Smearing bounds for a quantum plasma of four species

Point charges Z fill space on a rigid background of charge density −3/(4πr_s³), with Coulomb forces, in Hartree units. We bound the ground-state energy per particle, ε, at r_s = 0.03, 0.15, 3 and 8.

Species | Fixed share | Z | Mass | Statistics
A | 0.3 | 1 | 1 | Bose
B | 0.3 | 2 | 2 | Bose
C | 0.2 | 3 | 4 | Fermi, four flavours
D | 0.2 | 5 | 5 | Fermi, two flavours

Bounds are rounded outwards (lower ones down, upper ones up) unless marked ≈, and each species' trial energy is rounded up. Gaps come from the printed numbers.

Following Lieb and Narnhofer, smear each charge over a radius R, with a share Q(y) of it within yR. By Newton's theorem that lowers the repulsion, and with the self-energies Z²α/R added the electrostatic energy is positive. Here α = (1 + ∫₀¹Q²/y² dy)/2. The background costs ZβR²/(2r_s³) more, with β = ∫₀¹y² dQ. The best R = r_s∛(Zα/β) bounds the potential energy by −cZ^(5/3)/r_s, where c = (3/2)∛(α²β).

(a) The density ∝ y³(1 + y²)(1 − y) has Q = (84/19)y⁶ − (72/19)y⁷ + (63/19)y⁸ − (56/19)y⁹, so Q²/y² = (7056/361)y¹⁰ − (12096/361)y¹¹ + (15768/361)y¹² − (18480/361)y¹³ + (12033/361)y¹⁴ − (7056/361)y¹⁵ + (3136/361)y¹⁶. Then 2α = 1 + 7056/3971 − 1008/361 + 15768/4693 − 1320/361 + 4011/1805 − 441/361 + 3136/6137 = 5263701/4387955, and β = 63/19 − 56/19 + 252/95 − 504/209 = 637/1045. So ∛(α/β) = 0.9946 and c ≤ 0.9046.

(b) The density ∝ (1 − y³)² has Q = 3y³ − 3y⁶ + y⁹, so Q²/y² = 9y⁴ − 18y⁷ + 15y¹⁰ − 6y¹³ + y¹⁶. Then 2α = 1 + 9/5 − 9/4 + 15/11 − 3/7 + 1/17 = 40419/26180, and β = 9/5 − 9/4 + 9/11 = 81/220. So ∛(α/β) = 1.280 and c ≤ 0.9047.

(c) The density ∝ y³(1 + y²)(1 − y⁵) has Q = (572/425)y⁶ + (429/425)y⁸ − (312/425)y¹¹ − (264/425)y¹³, so Q²/y² = (327184/180625)y¹⁰ + (490776/180625)y¹² + (184041/180625)y¹⁴ − (356928/180625)y¹⁵ − (569712/180625)y¹⁷ − (226512/180625)y¹⁹ + (97344/180625)y²⁰ + (164736/180625)y²² + (69696/180625)y²⁴. Then 2α = 1 + 29744/180625 + 37752/180625 + 61347/903125 − 22308/180625 − 94952/541875 − 56628/903125 + 32448/1264375 + 164736/4154375 + 69696/4515625 = 2532028928/2181046875, and β = 429/425 + 1716/2125 − 264/425 − 1144/2125 = 1397/2125. So ∛(α/β) = 0.9594 and c ≤ 0.9076.

The uniform ball has α = β = 3/5 and c = 9/10, the best of these. Here ⟨Z^(5/3)⟩ = 0.3 + 0.3 × 3.1748 + 0.2 × 6.2403 + 0.2 × 14.620 = 5.4245, which one radius for all would raise to ∛(⟨Z²⟩²⟨Z⟩) = ∛(8.3² × 2.5) = 5.5637. Ideal Fermi seas bound the kinetic energy by (0.2 × 0.032309 + 0.2 × 0.041030)/r_s² ≈ 0.014668/r_s². From above, fermions take the best of a Fermi sea, a polarized one and a polarized determinant of Gaussians on a bcc lattice while bosons take a Bogoliubov state or a bcc crystal of Gaussians. The species are either mixed but independent, or apart in neutral domains, and the table has each one's energy per particle.

r_s | 0.03 | 0.15 | 3 | 8
ε ≥, uniform balls of one radius | −150.7 | −32.74 | −1.668 | −0.6257
ε ≥, (a) | −147.3 | −32.07 | −1.635 | −0.6132
ε ≥, (b) | −147.3 | −32.07 | −1.635 | −0.6133
ε ≥, (c) | −147.9 | −32.17 | −1.640 | −0.6152
ε ≥, uniform balls with R ∝ ∛Z | −146.5 | −31.90 | −1.626 | −0.6101
A mixed | −3.0 (Bogoliubov) | −0.81 (Bogoliubov) | −0.055 (Bogoliubov) | −0.0323 (crystal)
B mixed | −17.6 (Bogoliubov) | −4.20 (Bogoliubov) | −0.447 (crystal) | −0.1884 (crystal)
C mixed | −11.1 (sea) | −12.26 (crystal) | −1.035 (crystal) | −0.4061 (crystal)
D mixed | −140.1 (crystal) | −48.01 (crystal) | −3.034 (crystal) | −1.1643 (crystal)
ε ≤, mixed | −36.4 | −13.55 | −0.964 | −0.3802
A apart | −5.2 (Bogoliubov) | −1.46 (Bogoliubov) | −0.108 (Bogoliubov) | −0.0469 (crystal)
B apart | −26.3 (Bogoliubov) | −6.49 (Bogoliubov) | −0.659 (crystal) | −0.2891 (crystal)
C apart | 17.4 (sea) | −14.89 (crystal) | −1.612 (crystal) | −0.6413 (crystal)
D apart | −148.0 (polarized) | −61.53 (crystal) | −4.076 (crystal) | −1.5708 (crystal)
ε ≤, apart | −35.5 | −17.66 | −1.367 | −0.5432
best gap/(0.9⟨Z^(5/3)⟩/r_s) | 68% | 44% | 16% | 11%